Weighted clusters for the spin-1/2 XXZ model on the rhombus-decorated Union Jack lattice, J = (1, 1, 1), Δ = 0.5

Spins 1/2 sit on the infinite Union Jack lattice with every bond replaced by two paths of two bonds. Its 2D cell has 14 sites (A, B, C1 to C4, D1 to D8), and C1(−1,0) is C1 shifted by (−1,0) cells. Each cell's 24 bonds form three symmetry classes:
class 1, J₁ = 1: A–C1, A–C1(−1,0), A–C2, A–C2(0,1), A–C3, A–C3(0,−1), A–C4, A–C4(1,0) (making a connected net)
class 2, J₂ = 1: A–D1, A–D2(−1,0), A–D3(−1,0), A–D4(−1,−1), A–D5(0,−1), A–D6(0,−1), A–D7, A–D8 (making eight-arm stars)
class 3, J₃ = 1: B–D1, B–D2, B–D3, B–D4, B–D5, B–D6, B–D7, B–D8(1,1) (making eight-arm stars)
H = Σ J (SˣᵢSˣⱼ + SʸᵢSʸⱼ + Δ SᶻᵢSᶻⱼ) counts each bond once, with Δ = 0.5 and ħ = 1. Bound the ground-state energy per site, e.

Bounds are rounded outwards (lower ones down, upper ones up). Unless stated otherwise, gaps and percentages come from the printed numbers.

Let t₁, t₂, t₃ be the means of ⟨SˣSˣ + SʸSʸ⟩ over each class and z₁, z₂, z₃ those of ⟨SᶻSᶻ⟩ over each class. Then e = (4/7)t₁ + (4/7)t₂ + (4/7)t₃ + (2/7)z₁ + (2/7)z₂ + (2/7)z₃. One bond splits by its total Sᶻ, with levels −0.625, 0.375, 0.125. Term by term, e ≥ −(12/7) × 0.625 > −1.0715.

Any state bounds e from above. These repeat a unit along the given cell vectors, perhaps with commuting or disjoint gates on top, so that interval arithmetic can evaluate them on the infinite lattice.
optimized unit | repeated by | e ≤
14 unentangled spins | (1,0) (0,1) | −0.4285
14 spins with 24 commuting gates exp(−iθSᶻSᶻ), one a bond, in local axes | (1,0) (0,1) | −0.4674
two 14-site clusters | (1,0) (0,2) | −0.4539
one 14-site cluster joined by two 4-site gates | (1,0) (0,1) | −0.4625

For Anderson's cluster bound, spread one cell's total couplings, 8 for t₁, 8 for t₂, 8 for t₃, 4 for z₁, 4 for z₂ and 4 for z₃, over the matching terms in a cluster, to make an operator W. Averaged over its symmetry copies, ⟨W⟩ = 14e in the ground state, so e ≥ λ/14 for its lowest eigenvalue λ. The weights can be tuned, and other terms added with weights that cancel over equivalent places, since neither changes that average. These are five of 38 clusters tried with tuned weights, each the best trade-off of bound and simplicity in its size range, except IV, picked as a weaker contrast:
I, D1 with its two neighbours and four further sites: D1, A, B, D7, D8(1,1), C2(0,1), C4(1,0)
II, a hexagon with three of its 31 neighbours: A, C1, A(1,0), D2, B, D1, C4(1,0), D3, D7
III, D1 with its two neighbours and nine further sites: D1, A, B, D7, D4, C2(0,1), C4(1,0), D2(−1,0), D6(0,−1), D2, D6, D8(1,1)
IV, a square with eight of its 20 neighbours: A, D1, B, D7, C1, C3, C2(0,1), C4(1,0), D2(−1,0), D3(−1,0), D5(0,−1), D6(0,−1)
V, D1 with its two neighbours and eleven further sites: D1, A, B, D7, D4, C2(0,1), C4(1,0), D2(−1,0), D6(0,−1), D2, D6, D8(1,1), C2, C4

The table has certified lower bounds on e, with the number of free weights in brackets. The gap is from a row's best bound to the best trial state's energy, relative to that energy's magnitude, 0.4674.
cluster | sites | bonds by class | equal weights | tuned weights | added pair terms | added four-site terms | gap | seconds
I | 7 | 2+2+3 | −0.5818 | −0.5806 (6) | none free | −0.5806 (9) | 24% | 0.2
II | 9 | 4+4+4 | −0.5593 | none free | none free | none free | 20% | 0.2
III | 12 | 2+4+6 | −0.5353 | −0.5332 (12) | −0.5286 (32) | not run | 13% | 2
IV | 12 | 4+6+2 | −0.5602 | −0.5504 (2) | −0.5476 (8) | not run | 17% | 1
V | 14 | 4+4+6 | −0.5094 | −0.5072 (14) | −0.5049 (44) | not run | 8.0% | 13
On V, tuned weights close 5.2% of the gap from −0.5094 and added pair terms 5.5%.

Number the sites of III from 1 to 12. Each row's terms share its weight evenly.
for | terms | equal weight | mean in a ground state of that W | tuned weight
t₁ | 2–6, 2–7 | 8 | −0.323 | 8
t₂ | 1–2 | 2 | −0.245 | 2.5
t₂ | 2–4 | 2 | −0.245 | 2.5
t₂ | 2–8, 2–9 | 4 | −0.260 | 3
t₃ | 1–3 | 4/3 | −0.267 | 2.5
t₃ | 3–4 | 4/3 | −0.267 | 2.5
t₃ | 3–5 | 4/3 | −0.291 | 0.7
t₃ | 3–10, 3–11 | 8/3 | −0.291 | 1.5
t₃ | 3–12 | 4/3 | −0.291 | 0.8
z₁ | 2–6, 2–7 | 4 | −0.082 | 4
z₂ | 1–2 | 1 | −0.028 | 0.7
z₂ | 2–4 | 1 | −0.028 | 0.6
z₂ | 2–8, 2–9 | 2 | −0.028 | 2.7
z₃ | 1–3 | 2/3 | −0.041 | −0.3
z₃ | 3–4 | 2/3 | −0.041 | −0.3
z₃ | 3–5 | 2/3 | −0.048 | 1.1
z₃ | 3–10, 3–11 | 4/3 | −0.048 | 2.3
z₃ | 3–12 | 2/3 | −0.048 | 1.2
Equal weights let t₃ be −0.291 on 3–12 but −0.267 on the equivalent 3–4. Tuning gives these two terms the weights 0.80 and 2.5, and both means become −0.282 in a mixture of the tuned W's lowest states. For total Sᶻ = 0, 1, 2, 3, 4, W's lowest levels are −7.4643, −7.4511, −7.3637, −7.0953, −6.4289, and no other sector goes below the least of them. With these rounded weights, interval Cholesky factorization proves W ≥ −7.4643, so e ≥ −0.5332.

That optimum still tells apart operators that the lattice makes equivalent. Added terms equalize the sets (a) and (b) in turn, each the best of up to four tried, using four of the 20 further free weights.
set | added terms | mean just before its turn | weight
(a) | SˣSˣ + SʸSʸ on 1–6, 1–7 | 0.257 | 2.8
(a) | SˣSˣ + SʸSʸ on 6–8, 7–9 | 0.260 | 1.8
(a) | SˣSˣ + SʸSʸ on 6–11, 7–10 | 0.244 | −4.6
(b) | Sᶻ₁Sᶻ₆, Sᶻ₁Sᶻ₇ | −0.018 | 2.5
(b) | Sᶻ₆Sᶻ₈, Sᶻ₇Sᶻ₉ | −0.014 | 1.8
(b) | Sᶻ₆Sᶻ₁₁, Sᶻ₇Sᶻ₁₀ | −0.030 | −4.3
The 18 earlier weights are now 8, 3.6, 1.5, 2.9, 2, 1.2, 1, 2.8, 1, 4, −0.1, 1.2, 2.9, −0.1, 0.9, 0.8, 1.6, 0.8. With this rounding, W ≥ −7.4177, so e ≥ −0.5299, a gain of 0.0033. With unrounded weights, the two steps bring 6% and 94% of the gain. The table's −0.5286 comes from a separate certificate, with all 32 free weights tuned to seven decimals.

The best lower bound is the table's entry for V with added pair terms, whose certificate isn't printed. So −0.5049 ≤ e ≤ −0.4674, which is 0.0389 to 0.0764 below the unentangled state's −0.4285. Quantum Monte Carlo on 896 sites at temperature 1/40 gives an uncertified −0.4691 ± 0.0002, 95% of the way from the lower bound to the upper.
uncertified mean | optimum of cluster V | best trial state | difference × coefficient in e
t₁ | −0.2765 | −0.2565 | 0.0114
t₂ | −0.2696 | −0.2532 | 0.0094
t₃ | −0.2800 | −0.2667 | 0.0076
z₁ | −0.0343 | −0.0218 | 0.0036
z₂ | −0.0340 | −0.0216 | 0.0035
z₃ | −0.0467 | −0.0399 | 0.0019
The last column adds up to 0.0374, which differs from cluster V's gap of 0.0375 owing to rounding.

Retuning cluster III, without added terms, at other values of Δ gives these bounds, beside some of its uncertified means:
Δ | e ≥ | z₁ | z₂ | z₃
−0.1 | −0.4829 | −0.07 | −0.03 | −0.04
0.1 | −0.4986 | −0.07 | −0.03 | −0.04
0.3 | −0.5153 | −0.08 | −0.03 | −0.04
0.7 | −0.5521 | −0.09 | −0.03 | −0.05
0.9 | −0.5722 | −0.10 | −0.03 | −0.05
1.3 | −0.6816 | −0.21 | −0.19 | −0.21
Used as a trial state at another Δ, the original ground state has energy e + ((4/7)z₁ + (4/7)z₂ + (4/7)z₃)(Δ − 0.5), which can't be below that row's bound. Since e ≤ −0.4674, Δ = 0.9 gives (4/7)z₁ + (4/7)z₂ + (4/7)z₃ ≥ (−0.5722 + 0.4674)/0.4 ≥ −0.262 and Δ = −0.1 gives (4/7)z₁ + (4/7)z₂ + (4/7)z₃ ≤ (−0.4829 + 0.4674)/(−0.6) ≤ 0.026.